Stability against breakup of charges (+3, +1, −1, −1, −2) of masses (5, 5, 2, 2, 1)

Five point charges move in continuous three-dimensional space, with H = Σ pᵢ²/2mᵢ + Σᵢ<ⱼ qᵢqⱼ/rᵢⱼ and ħ = 1. Particles 1 to 5 have charges +3, +1, −1, −1, −2 and masses 5, 5, 2, 2, 1. E is the bottom of the spectrum, at zero total momentum, with identical particles symmetric in space. Labels such as 13 name groups of particles. Is there a bound state, and by how much?

All bounds are rounded outwards (lower ones down, upper ones up), with T and the required −V rounded up. Percentages come from the printed numbers and, except the first trial function's, are rounded down.

By the HVZ theorem the continuum starts at the lowest breakup into two fragments. A trial energy proves binding only against lower bounds on those. A fragment with no attraction counts as 0, and a pair with attraction −g/r and ν = 1/mᵢ + 1/mⱼ has −g²/(2ν). Triples are bounded below by a verified local energy (Barta) or by their pairs, and quadruples by a splitting into triples. Upper bounds come from Gaussians or from their own breakups. Rounded outwards:
13, 14: g = 3, ν = 0.7, energy [−6.4286, −6.4285]
15: g = 6, ν = 1.2, energy −15
23, 24: g = 1, ν = 0.7, energy [−0.7143, −0.7142]
25: g = 2, ν = 1.2, energy [−1.6667, −1.6666]
123, 124: [−6.4385, −6.4285], not shown to be below its pair 13
125: [−15.0237, −15.0000], not shown to be below its pair 15
134: [−10.4589, −10.4298], at least 62% below its pair 13
135, 145: [−16.4852, −16.4394], at least 9.5% below its pair 15
234: [−0.7511, −0.7466], at least 4.5% below its pair 23
235, 245: [−1.6722, −1.6666], not shown to be below its pair 25
1234: [−10.4788, −10.4298]
1235, 1245: [−16.6136, −16.4397]
1345: [−16.9409, −16.5808]
2345: [−1.6698, −1.6666]

The breakups, up to symmetry, are:
fragments | their charges | energy
135 + 24 | 0, 0 | [−17.1995, −17.1536]
1345 + 2 | −1, +1 | [−16.9409, −16.5808]
1235 + 4 | +1, −1 | [−16.6136, −16.4397]
234 + 15 | −1, +1 | [−15.7511, −15.7466]
125 + 34 | +2, −2 | [−15.0237, −15.0000]
134 + 25 | +1, −1 | [−12.1256, −12.0964]
1234 + 5 | +2, −2 | [−10.4788, −10.4298]
235 + 14 | −2, +2 | [−8.1008, −8.0951]
123 + 45 | +3, −3 | [−6.4385, −6.4285]
2345 + 1 | −3, +3 | [−1.6698, −1.6666]
345 + 12 | −4, +4 | 0
The lowest is 135 + 24.

A first trial function is exp(−Σ aᵢⱼrᵢⱼ²), with a₁₃ = a₁₄ = 0.41, a₁₅ = 6.9, a₂₃ = a₂₄ = 0.22, a₂₅ = 0.045 and the rest zero. Its kinetic energy is (3/2)Σaν ≈ (3/2)(2 × 0.41 × 0.7 + 6.9 × 1.2 + 2 × 0.22 × 0.7 + 0.045 × 1.2) ≈ 13.82. Each ⟨1/r⟩ is √(8/(πΩ)), where Ω is the pair's resistance in a network of conductances aᵢⱼ: Ω₁₂ = 3.021, Ω₁₃ = Ω₁₄ = 1.956, Ω₁₅ = 0.1441, Ω₂₃ = Ω₂₄ = 2.867, Ω₂₅ = 3.126, Ω₃₄ = 3.175, Ω₃₅ = Ω₄₅ = 2.086. The potential energy is 3 × 0.9181 − 6 × 1.141 − 6 × 4.204 − 2 × 0.9424 − 2 × 0.9026 + 0.8956 + 4 × 1.105 ≈ −27.69. The total, about −13.87, is 19% short of −17.1995.

Sums of such Gaussians, symmetrized and with every aᵢⱼ locally optimized as a random search adds terms, under a growing cap on their widths, give in ball arithmetic the upper bounds U. Margins are relative, and rounded down.
Gaussians | U | margin below −17.1995 | below −17.1536 (no proof) | seconds
1 | −14.12 | −18.0% | −17.7% | 0.03
4 | −16.77 | −2.50% | −2.24% | 0.2
12 | −17.17 | −0.172% | 0.0956% | 0.7
35 | −17.3625 | 0.947% | 1.21% | 2.1
100 | −17.4061 | 1.20% | 1.47% | 6.1
300 | −17.4142 | 1.24% | 1.51% | 29

U first passes −17.1995 with 35 Gaussians. The system is bound, by at least 0.214. A separate splitting of H into triples gives E ≥ −18.857, so the binding energy is at most 1.71.

In the last trial state (⟨1/r⟩ is rounded so as to raise the energy, and ⟨r⟩ is uncertified):
pairs | qᵢqⱼ | ⟨1/r⟩ | ⟨r⟩ | ⟨r⟩ of the pair alone
12 | +3 | 1.1091 | 1.13 | –
13, 14 | −3 | 2.2935 | 0.774 | 0.350
15 | −6 | 4.5902 | 0.337 | 0.300
23, 24 | −1 | 1.2920 | 1.09 | 1.05
25 | −2 | 1.1382 | 1.15 | 0.900
34 | +1 | 1.2377 | 1.13 | –
35, 45 | +2 | 1.6927 | 0.868 | –
Its potential energy is thus V ≤ −34.826, and its kinetic energy is found to be T ≤ 16.099/m₁ + 1.3638/m₂ + 3.2077/m₃ + 3.2077/m₄ + 10.715/m₅. For other masses the same state, best dilated, gives E ≤ −V²/(4T). That proves binding if it's below each breakup whose fragments don't have opposite charges, since a 1/r tail binds any that do. For a fragment of three or more, lighter particles keep the lower bound, and ones f times as heavy at worst multiply it by f. For example:
change | T | E ≤ | those breakups ≥ | verdict
m₁ × 0.8 | 18.221 | −16.640 | −17.200 (135 + 24) | undecided
m₁ × 1.25 | 16.772 | −18.078 | −21.321 (135 + 24) | undecided
m₂ × 0.8 | 17.484 | −17.342 | −17.152 (135 + 24) | bound
m₂ × 1.25 | 17.361 | −17.465 | −17.243 (135 + 24) | bound
m₃ × 0.8 | 17.817 | −17.018 | −17.200 (135 + 24) | undecided
m₃ × 1.25 | 17.095 | −17.736 | −21.321 (135 + 24) | undecided
m₅ × 0.8 | 20.095 | −15.088 | −17.200 (135 + 24) | undecided
m₅ × 1.25 | 15.273 | −19.852 | −21.321 (135 + 24) | undecided
m₃ and m₄ × 0.8 | 18.218 | −16.643 | −17.092 (135 + 24) | undecided
m₃ and m₄ × 1.25 | 16.774 | −18.076 | −21.440 (135 + 24) | undecided
At the original masses it's enough that −V ≥ 34.615 > √(4 × 17.416 × 17.1995). The repulsions add up to at most 11.34 and can only raise thresholds, so they could all be 1.8% stronger.